The mixture A₂₀B₁₀ in a three-dimensional trap, with Gaussian forces

20 bosons A of mass 1 and ten bosons B of mass 1 move in ℝ³, each with p²/2m + ½mx² (ħ = ω = 1). A pair at distance r has V = 0.2 exp(−r²) for AA, V = −0.2 exp(−r²) for AB and V = 0.2 exp(−r²) for BB. E is the ground-state energy.

Bounds, including those on the pairs' levels, are rounded outwards (lower ones down, upper ones up). The gap and percentages come from the printed numbers.

The total mass is 20 + 10 = 30. Post's identity makes H − 3/2 a sum of pair terms ½wp² + ½kr² + V, with k = mm′/30 and w = (m + m′)²/(30mm′). Bazley's projection certifies their levels.
pair | number | k | w | √(wk) | first order | level ≥
AA | 190 | 1/30 | 2/15 | 0.06667 | 0.1000 + 0.0385 | 0.1295
AB | 200 | 1/30 | 2/15 | 0.06667 | 0.1000 − 0.0385 | 0.0497
BB | 45 | 1/30 | 2/15 | 0.06667 | 0.1000 + 0.0385 | 0.1295
So E ≥ 1.5 + 190 × 0.1295 + 200 × 0.0497 + 45 × 0.1295 = 41.8725.

The internal kinetic energy of A₂₀ and B₁₀ can be reshared, since any normalized mix of pᵢ − P/N, pⱼ − P′/N′ and two species' relative momentum is conjugate to r, with P and P′ their total momenta. A share s from N bosons of total mass M gives like pairs w = 4s/M, and n unlike pairs √w = Σ√(s(N − 1)²/Mn) + √((M + M′)²/30MM′n). A gives 0.35 (was 2/3) to AA and 0.65 (was 1/3) to AB; B gives 0.89 (was 2/3) to AB and 0.11 (was 1/3) to BB (0.31 s to optimize).
pair | w, rounded down | √(wk) | first order | level ≥
AA | 0.35 × 1/5 ≥ 0.070000 | 0.04830 | 0.0725 + 0.0522 | 0.1086
AB | [√(0.65 × 361/4000) + √(0.89 × 81/2000) + √(3/4000)]² ≥ 0.21108 | 0.08388 | 0.1258 − 0.0303 | 0.0881
BB | 0.11 × 2/5 ≥ 0.044000 | 0.038297 | 0.0574 + 0.0635 | 0.0980
Now E ≥ 1.5 + 190 × 0.1086 + 200 × 0.0881 + 45 × 0.0980 = 44.1640.

From above take exp(−½Σar²), with a = 0.023 for AA, 0.045 for AB and 0.021 for BB. A pair has ⟨r²⟩ = (3/2)R and ⟨exp(−r²)⟩ = (1 + R)^(−3/2), where R is its resistance in a network of conductances a. Modes within A have stiffness 20 × 0.023 + 10 × 0.045 = 0.91 and within B have stiffness 20 × 0.045 + 10 × 0.021 = 1.11. Energies are rounded up.
pair | R | (3/4)a(1/m + 1/m′) | (3/4)kR | ⟨V⟩ | all such pairs
AA | 2/0.91 ≈ 2.198 | 0.03450 | 0.05495 | 0.03498 | 23.64170
AB | (19/20)/0.91 + (9/10)/1.11 + 1/9.000 ≈ 1.966 | 0.06750 | 0.04915 | −0.03915 | 15.50000
BB | 2/1.11 ≈ 1.802 | 0.03150 | 0.04505 | 0.04265 | 5.36400
With the centre of mass, E ≤ 46.0057.

So 44.1640 ≤ E ≤ 46.0057. The gap 1.8417 is 11% of the trial state's Σ|⟨V⟩| = 16.4, and resharing closed 55% of Post's. Gaussians of the unrounded widths overshoot the reshared levels by totals of 0.9913 for AA, 0.4858 for AB and 0.3607 for BB, leaving 0.0039 for the trial state's extra kinetic energy and rounding. Whether E is above the free 45 stays open.

Changing only AB gives:
V for AB | A's share to AB | Post | reshared | upper
0.2 exp(−r²) | 0.33 | 57.832 | 57.813 | 59.204
−0.1 exp(−r²) | 0.55 | 47.512 | 48.465 | 49.733
−0.4 exp(−r²) | 0.794 | 26.892 | 33.810 | 37.370